Bose–Bose mixture on the Kekulé honeycomb lattice at filling 1 + 1

Each site of the infinite Kekulé honeycomb lattice (disjoint hexagons, joined by link bonds) holds any number of bosons a and b, with n = n_a + n_b. A site has 2 hexagon bonds and 1 link bond.
H = −Σ_hexagon K_ij − ½ Σ_link K_ij + Σ u_i, with K_ij = a_i†a_j + ½b_i†b_j + h.c. and u = 8n_a(n_a − 1) + 8n_b(n_b − 1) + 4n_a n_b.
Bound e, the lowest energy per site at mean density ⟨n_a⟩ = 1 and ⟨n_b⟩ = 1.

Bounds and percentage ranges are rounded outwards (lower ends down, upper ends up). Gaps and other percentages come from the printed numbers.

Anderson's bound writes H as a sum of overlapping cluster Hamiltonians h, each at least its lowest level. A chemical potential handles the density: replacing u by v = u − 5.1n_a − 5n_b shifts e by −10.1. Each h conserves N = Σ n, so small N can be diagonalized (levels at or near the minimum are rounded down, to certified floors). For the tail of large N, h is bounded by a sum of one-site floors, since K_ij ≤ κ_i + κ_j with κ = n_a + ½n_b, and minimizing over the composition gives u ≥ 5n² − 8n. Of the coefficients of n_a and n_b, the lower is used for n.
A hexagon bond has h = −K₁₂ + 0.4(v₁ + v₂). On |ab, ab⟩, |a², b²⟩, |ab², a⟩, |a²b, b⟩, |a²b², 0⟩ (symmetrized) it is [−4.88, 0, −1, −2, 0; 0, 4.72, −√2, −½√2, 0; −1, −√2, 1.52, 0, −√2; −2, −½√2, 0, 1.52, −½√2; 0, 0, −√2, −½√2, 11.12]. For N = 0…4 the lowest levels, with their (N_a, N_b), are 0, −3.04 (1, 0), −4.94 (1, 1), −5.6 (1, 2), −5.6076 (2, 2). For whole n the floor is 2n² − 6.24n ≥ 3.8n − 12.12 on each end, so h ≥ 3.8N − 24.24, which is at least −5.24 from N = 5 on.
A link bond has 1/2 times the h of a hexagon bond.
So e ≥ 10.1 − 5.6076 + 1/2 × (−2.8038) ≥ 3.090.

Trial states bound e from above. The best Gutzwiller product of one-site states that was found has n = 2. On-site energy 4 and hopping 0 give, allowing 0.001 for rounding errors, e ≤ 4.001. Products of clusters of 2 sites, holding 1/2 of the hexagon bonds, give 3.846. Those of 3 sites, holding 2/3 of the hexagon bonds, give 3.794. A pair gas starts from n = 2 everywhere, with energy 4. Exciting a bond to the normalized first-order correction to its two sites costs Δ = 16, with matrix element τ = √5 and ½√5 on hexagon and link bonds. Let ψ be the square root of a distribution that excites disjoint bonds with weight y² each, y = 0.13 and 0.065. As ψ ≥ 0 and no off-diagonal element of H is positive, other hops can be dropped, and a bond that is excited with probability w adds at most w(Δ − 2τ/y). The monomer–dimer recursion gives w ≥ 0.015964 and 0.0039428. With 1 and 1/2 bonds per site that adds at most −0.33003, so e ≤ 3.670.

In the table, a cluster's bonds first have equal weights within a class, each with its share of its ends. Then each u, n_a, n_b and bond gets its own weight. The chemical potential is optimized for every entry. Sectors up to the listed N (lower for a row's smaller clusters) are certified one by one, on symmetric states, which hold the lowest level by Perron–Frobenius. A star is all the bonds at one site. An asterisk means that the tail's floor is reached, so a higher N could do better. Gaps from the reweighted bounds to 3.670 are relative to T = 0.617, the size of the retained hopping energy in the pair gas.
clusters | sites | N ≤ | states in the largest sector | e ≥ (equal) | e ≥ (reweighted) | gap | seconds
bonds | 2, 2 | 18 | 50 | 3.090 | 3.090 | 94% | 1
pairs of adjacent bonds of one class + link bonds | 3, 2 | 9 | 162 | 3.300 | 3.359 | 50% | 1
stars | 4 | 18 | 24650 | 3.476 | 3.554* | 19% | 81

For the stars, leaving the weights of n or of u unoptimized gives 3.503 or 3.476. With all weights free, also making equivalent sites agree on every P(n) up to n = 5 gives 3.555. Thus 3.555 ≤ e ≤ 3.670, and the Gutzwiller bound is too high by 53% to 73% of T.

With the hopping scaled by s, using reweighted pairs of adjacent bonds of one class + link bonds:
s | e ≥ | Gutzwiller e ≤
1/4 | 3.962 | 4.001
1/2 | 3.845 | 4.001
3/4 | 3.644 | 4.001
5/4 | 2.993 | 3.962
3/2 | 2.554 | 3.775
2 | 1.496 | 3.135
As e is concave in s, the true hopping energy at s = 1 is at least (1.496 − 3.67)/1 = −2.174 and at most (3.67 − 3.962)/0.75 < −0.389.